Relaxation rate of a kinetically constrained spin chain

In equilibrium the sites of an infinite chain independently hold 0 or 1, with probabilities 1/3 and 2/3. Site i is redrawn at rate 1 in the surroundings 1·11 and at rate 2 in the surroundings 0·01, 0·10, 0·11, 1·01 (the dot is site i), and is frozen otherwise. Bound the generator's gap Δ.

All bounds are rounded outwards (lower ones down, upper ones up). The percentage width comes from the printed bounds, as does the percentage after “at least”, which is rounded down.

Minus the generator is H = Σhᵢ, where hᵢ = g(1 − average over site i), and the rate g depends on the context, which is written with a dot for that site. A site with 11 on its right is always mobile, so that string can spread to free any site, and only constants are invariant.

On 2 free sites (in parentheses) between fixed ones, the slowest blocks of H are
0(00,01,10,11)01: [[4,−4,0,0], [−2,6,0,−4], [0,0,4,−4], [0,−2,−2,4]]/3, characteristic polynomial x(x − 2)(3x² − 12x + 8), eigenvalues 0, (6 − 2√3)/3, 2, (6 + 2√3)/3
0(00,01,10,11)10: [[8,−4,−4,0], [−2,6,0,−4], [−2,0,2,0], [0,−2,0,2]]/3, characteristic polynomial x(x − 2)(3x² − 12x + 4), eigenvalues 0, (6 − 2√6)/3, 2, (6 + 2√6)/3
0(00,01,10,11)11: [[8,−4,−4,0], [−2,6,0,−4], [−2,0,4,−2], [0,−2,−1,3]]/3, characteristic polynomial x(x − 2)(3x² − 15x + 14), eigenvalues 0, (15 − √57)/6, 2, (15 + √57)/6
1(00,01,10,11)10: [[8,−4,−4,0], [−2,4,0,−2], [−2,0,2,0], [0,−1,0,1]]/3, characteristic polynomial x(9x³ − 45x² + 52x − 12), eigenvalues 0, 0.308, 1.26, 3.43
1(00,01,10,11)11: [[8,−4,−4,0], [−2,4,0,−2], [−2,0,4,−2], [0,−1,−1,2]]/3, characteristic polynomial x(3x − 4)(3x² − 14x + 12), eigenvalues 0, (7 − √13)/3, 4/3, (7 + √13)/3

On 3 free sites, the slowest blocks of H are
0(000,001,010,011,100,101,110,111)01: [[4,−4,0,0,0,0,0,0], [−2,10,0,−4,0,−4,0,0], [0,0,8,−4,0,0,−4,0], [0,−2,−2,8,0,0,0,−4], [0,0,0,0,4,−4,0,0], [0,−2,0,0,−2,4,0,0], [0,0,−2,0,0,0,6,−4], [0,0,0,−2,0,0,−2,4]]/3, characteristic polynomial x(x − 2)²(9x² − 36x + 8)(9x³ − 72x² + 160x − 96), eigenvalues 0, (6 − 2√7)/3, 0.977, 2 (×2), 2.32, …
1(000,001,010,011,100,101,110,111)01: [[4,−4,0,0,0,0,0,0], [−2,10,0,−4,0,−4,0,0], [0,0,4,−4,0,0,0,0], [0,−2,−2,6,0,0,0,−2], [0,0,0,0,4,−4,0,0], [0,−2,0,0,−2,4,0,0], [0,0,0,0,0,0,4,−4], [0,0,0,−1,0,0,−2,3]]/3, characteristic polynomial x(x − 2)(81x⁶ − 891x⁵ + 3600x⁴ − 6720x³ + 5920x² − 2240x + 256), eigenvalues 0, 0.194, 0.643, 1.04, 2, …

A short certificate, checked exactly, is M = 0.29{h₁,h₂} + 0.36{h₂,h₃} + 0.22{h₃,h₄} + 0.13{h₄,h₅} + 0.35{h₁,h₃} + 0.48{h₂,h₄} + 0.17{h₃,h₅} + 0.6{h₁,h₄} + 0.4{h₂,h₅} + {h₁,h₅} + ΣᵢΣ_P aᵢ(P) g(P) Pᵢ ≥ 0, where h = Σg(P) P, with one projector P for each context:
context | g | a₁, a₂, a₃, a₄, a₅ | g − Σa
0·01 | 2 | 0.5, 0.65, 0.3, 0.2, 0.18 | 0.17
0·10 | 2 | 0.01, 0.45, 0.7, 0.45, 0.22 | 0.17
0·11 | 2 | 0.5, 0.4, 0.2, 0.6, 0.13 | 0.17
1·01 | 2 | 0.47, 0.65, 0.4, 0.2, 0.11 | 0.17
1·11 | 1 | 0.3, 0.2, 0.3, 0, 0.03 | 0.17
The anticommutators have total weight 1 at each distance up to 4, as in H², and farther terms commute and have products ≥ 0. So the translates of M add up to at most H² − 0.17H, and Δ ≥ 0.17.

Upper bounds. A test function Σₓe^(ikx)uₓ gives Δ ≤ f/S, its Dirichlet form over its variance, per site. Below, [w] is 1 where the string w occurs and 0 elsewhere. For u = [11] at k = 0, f sums probability × rate × |change|² over one direction of each move that contributes: 0(1→0)1 4/27 × 2/3 × 1; 1(1→0)01 8/81 × 2/3 × 1; 1(1→0)11 16/81 × 1/3 × 4. S is the Fourier sum of the covariances at all distances, and both come from unrounded values. The best few distinct bounds from each length of string, with k the best multiple of π/2 or π/3 for each u:
u | mean | covariance at distance 0, 1, … | k | S | f | Δ ≤
[0] | 1/3 | 2/9 | 0 | 2/9 | 64/243 | 32/27
[01] | 2/9 | 14/81, −4/81 | 0 | 2/27 | 8/81 | 4/3
[11] | 4/9 | 20/81, 8/81 | 0 | 4/9 | 104/243 | 26/27
[010] | 2/27 | 50/729, −4/729, 8/729 | π | 74/729 | 80/729 | 40/37
[110] | 4/27 | 92/729, −16/729, −16/729 | π/2 | 124/729 | 136/729 | 34/31
[1110] | 8/81 | 584/6561, −64/6561, −64/6561, −64/6561 | π/3 | 712/6561 | 896/6561 | 112/89
[00000] | 1/243 | 242/59049, 80/59049, 26/59049, 8/59049, … | 0 | 158/19683 | 8/729 | 108/79
[000000] | 1/729 | 0.00137, 0.000455, 80/531441, 26/531441, … | 0 | 1444/531441 | 8/2187 | 486/361
Optimizing u on 2, 3, 7, 9 sites (2, 4, 64, 256 parameters, 0.3 s) gives Δ ≤ 0.956, 0.778, 0.663, 0.660 at k = 0, 0, π/6, 11π/48.

Lower bounds. Let εₘ be the least nonzero level of m consecutive terms with the worst fixed boundary. Terms more than 2 apart commute, so their products are ≥ 0, and ‖h‖ ≤ 2. Squaring the block and adding its translates, as Knabe did, then gives Δ ≥ (mεₘ − 2² × 2)/(m − 2), which no length below makes positive. More flexibly, a semidefinite program makes Σᵢⱼhᵢhⱼ/(m − |i − j|) − γΣhᵢ/m + Y⊗1 − 1⊗Y ≥ 0 on the block, where Y acts on the excited states of m − 1 terms, within each class of strings that they connect. Over all translates Y cancels and only distant products are missing, so H² ≥ γH and Δ ≥ γ.
m | largest matrix | εₘ ≥ | that boundary | unknowns in Y | γ | seconds
3 | 8 | 0.1940 | 1…01 | 33 | fails (≈ −0.54) | 0.02
4 | 16 | 0.1625 | 1…01 | 181 | 0.331 | 0.05
5 | 32 | 0.2157 | 1…01 | 789 | 0.331 | 0.2
6 | 64 | 0.2157 | 1…01 | 3285 | 0.331 | 5
7 | 128 | 0.2157 | 1…01 | – | not run | 0.04
8 | 256 | 0.2157 | 0…01 | – | not run | 0.2

What mattered at m = 5. Each version of that inequality is limited by a worst block state (uncertified), whose products at distance 0, 1, … add up to about the best γ, in units of its energy. With Y = 0 it has 20, 27, 53, ≈0, ≈0% of its energy on successive terms, whereas Y forces equal shares.
version | % of its energy in the leading contexts | products by distance | γ
Y = 0 | 0·10: 53, 1·01: 25, 0·01: 16, 1·11: 5, the rest: 1 | 1.952, −1.252, −1.149, ≈0, ≈0 | none
no products beyond distance 2 | 0·10: 44, 1·11: 19, 1·01: 19, 0·01: 9, the rest: 9 | 1.810, −1.477, −0.002 | 0.331
full | 0·10: 43, 1·11: 19, 1·01: 19, 0·01: 10, the rest: 9 | 1.811, −1.478, −0.001, ≈0, ≈0 | 0.331

So 0.331 ≤ Δ ≤ 0.660, a width of 50% of the upper bound. The level ε₈ ≤ 0.2158, with ≈0, ≈0, ≈0, ≈0, 2, 48, 43, 7% of its energy on successive terms (averaged over its degenerate states), lies at least 34% below Δ: the ends put it inside the bulk gap.